The order of the low levels of LiHeH⁴⁺ (line with spacings R and 2R, R = 1.25 bohr)

Two electrons move in the continuum around fixed nuclei: He, Li and H lie on a line in that order, with spacings R and 2R, where R = 1.25. In atomic units Ĥ = h₁ + h₂ + 1/r₁₂, with h = −∇²/2 − 2/r_He − 3/r_Li − 1/r_H. Energies omit the nuclear repulsion, 6/1.25 + 3/2.5 + 2/3.75 ≈ 6.533. The point group is C∞v, of whose rotations about the z axis only multiples of 45° are used to sort the states. Levels are numbered 1¹Σ⁺, 2¹Σ⁺, … in each sector. How much of their order can be proved?

Bounds are rounded outwards (lower ones down, upper ones up). Gaps come from the printed numbers.

The states of h below −0.86 are counted by the eigenvalues above 1 of its Birman–Schwinger kernel. Expanding that in 1950 Sturmians, with a bound on the rest, shows that eigenvalue number 31 is at most 0.975, so there are only 30: 10×σ + 6×π + 3×δ + φ. Gaussian orbitals |i⟩ approximate those, and 4×σ + 2×π more allow for correlation. Bounds on their residuals prove h ≥ Σ eᵢ|i⟩⟨i| − 0.86(1 − P), where P projects on all 38. These are the main ones used below, with their radius about the centre of charge, their mean inverse distance from each kind of centre (which shows where they sit) and their e:

orbital | √⟨r²⟩ | ⟨1/r_He⟩ | ⟨1/r_Li⟩ | ⟨1/r_H⟩ | e
1σ | 0.612 | 0.90 | 2.90 | 0.39 | −6.568
2σ | 1.35 | 2.10 | 1.06 | 0.29 | −4.319
1π | 1.45 | 0.73 | 0.90 | 0.34 | −2.753
3σ | 1.86 | 0.44 | 0.80 | 0.69 | −2.581
4σ | 2.2 | 0.61 | 0.61 | 0.60 | −2.073
5σ | 2.5 | 0.71 | 0.65 | 0.38 | −1.839
2π | 2.2 | 0.58 | 0.56 | 0.38 | −1.779

Without repulsion a configuration has its bare energy, the sum of its e. A state with an electron outside P is only known to lie above −6.568 − 0.86 = −7.428, a ceiling on every bound from these orbitals. Bazley's projection restores part of the repulsion: by Cauchy–Schwarz, 1/r₁₂ is at least the operator that is (Q r₁₂ Q)⁻¹ on a set Q of configurations and 0 elsewhere, so that replacement lowers every level. Here Q holds all 1444 products, and the true Ĥ in the same space gives upper bounds (18 s). Each gap is relative to the level's distance below the one-electron ion at −6.563.

level | leading configuration (uncertified) | its bare energy | lower | upper | gap
1¹Σ⁺ | (1σ)² 94% | −6.568 − 6.568 = −13.136 | −11.620 | −11.490 | 2.6%
1³Σ⁺ | 1σ 2σ over 99% | −6.568 − 4.319 = −10.887 | −10.117 | −10.100 | 0.48%
2¹Σ⁺ | 1σ 2σ 93% | −6.568 − 4.319 = −10.887 | −9.874 | −9.793 | 2.5%
1³Π | 1σ 1π 97% | −6.568 − 2.753 = −9.321 | −8.591 | −8.569 | 1.1%
2³Σ⁺ | 1σ 3σ 94% | −6.568 − 2.581 = −9.149 | −8.574 | −8.560 | 0.70%
3¹Σ⁺ | 1σ 3σ 87% | −6.568 − 2.581 = −9.149 | −8.522 | −8.490 | 1.7%
1¹Π | 1σ 1π 93% | −6.568 − 2.753 = −9.321 | −8.515 | −8.472 | 2.3%
3³Σ⁺ | 1σ 4σ 89% | −6.568 − 2.073 = −8.641 | −8.138 | −8.121 | 1.1%
4¹Σ⁺ | 1σ 4σ 83% | −6.568 − 2.073 = −8.641 | −8.120 | −8.095 | 1.6%
4³Σ⁺ | 1σ 5σ 78% | −6.568 − 1.839 = −8.407 | −7.900 | −7.876 | 1.8%
5¹Σ⁺ | 1σ 5σ 70% | −6.568 − 1.839 = −8.407 | −7.861 | −7.813 | 3.8%
2³Π | 1σ 2π 93% | −6.568 − 1.779 = −8.347 | −7.853 | −7.831 | 1.7%
2¹Π | 1σ 2π 92% | −6.568 − 1.779 = −8.347 | −7.849 | −7.826 | 1.8%

The same calculation puts every other level at −7.733 or above, so exactly 5·1 + 2·2 + 4·3 + 2·6 = 33 states lie lower, counting each level's spin and spatial degeneracy. The proved order is 1¹Σ⁺ < 1³Σ⁺ < 2¹Σ⁺ < {1³Π, 2³Σ⁺} < {3¹Σ⁺, 1¹Π} < 3³Σ⁺ < 4¹Σ⁺ < 4³Σ⁺ < {5¹Σ⁺, 2³Π, 2¹Π}, with overlapping enclosures in braces. Repulsion puts 2³Σ⁺ below 1¹Π, although 1σ 3σ starts 0.172 above 1σ 1π.

Separate Temple–Lehmann bounds with correlated Gaussians narrow 1¹Σ⁺ to [−11.4998770, −11.4998591], 1³Σ⁺ to [−10.1017583, −10.1017224], 2¹Σ⁺ to [−9.80161, −9.80142] and 1³Π to [−8.572491, −8.571987].

Where one configuration makes up at least half of both a triplet and a singlet of the same symmetry, the best of these enclosures test Hund's rule. The means are those of the pure configuration in each spin:

configuration | levels | ⟨r₁₂⟩ | ⟨1/r₁₂⟩ | singlet − triplet | lower level
1σ 2σ | 1³Σ⁺, 2¹Σ⁺ | 1.41, 1.22 | 0.799, 1.12 | [0.3001124, 0.3003383] | triplet
1σ 1π | 1³Π, 1¹Π | 1.50, 1.38 | 0.790, 0.944 | [0.056987, 0.100491] | triplet
1σ 3σ | 2³Σ⁺, 3¹Σ⁺ | 1.88, 1.84 | 0.630, 0.754 | [0.038, 0.084] | triplet
1σ 4σ | 3³Σ⁺, 4¹Σ⁺ | 2.12, 2.11 | 0.555, 0.594 | [0.001, 0.043] | triplet
1σ 5σ | 4³Σ⁺, 5¹Σ⁺ | 2.30, 2.27 | 0.561, 0.656 | [0.015, 0.087] | triplet
1σ 2π | 2³Π, 2¹Π | 2.13, 2.13 | 0.548, 0.566 | [−0.018, 0.027] | undecided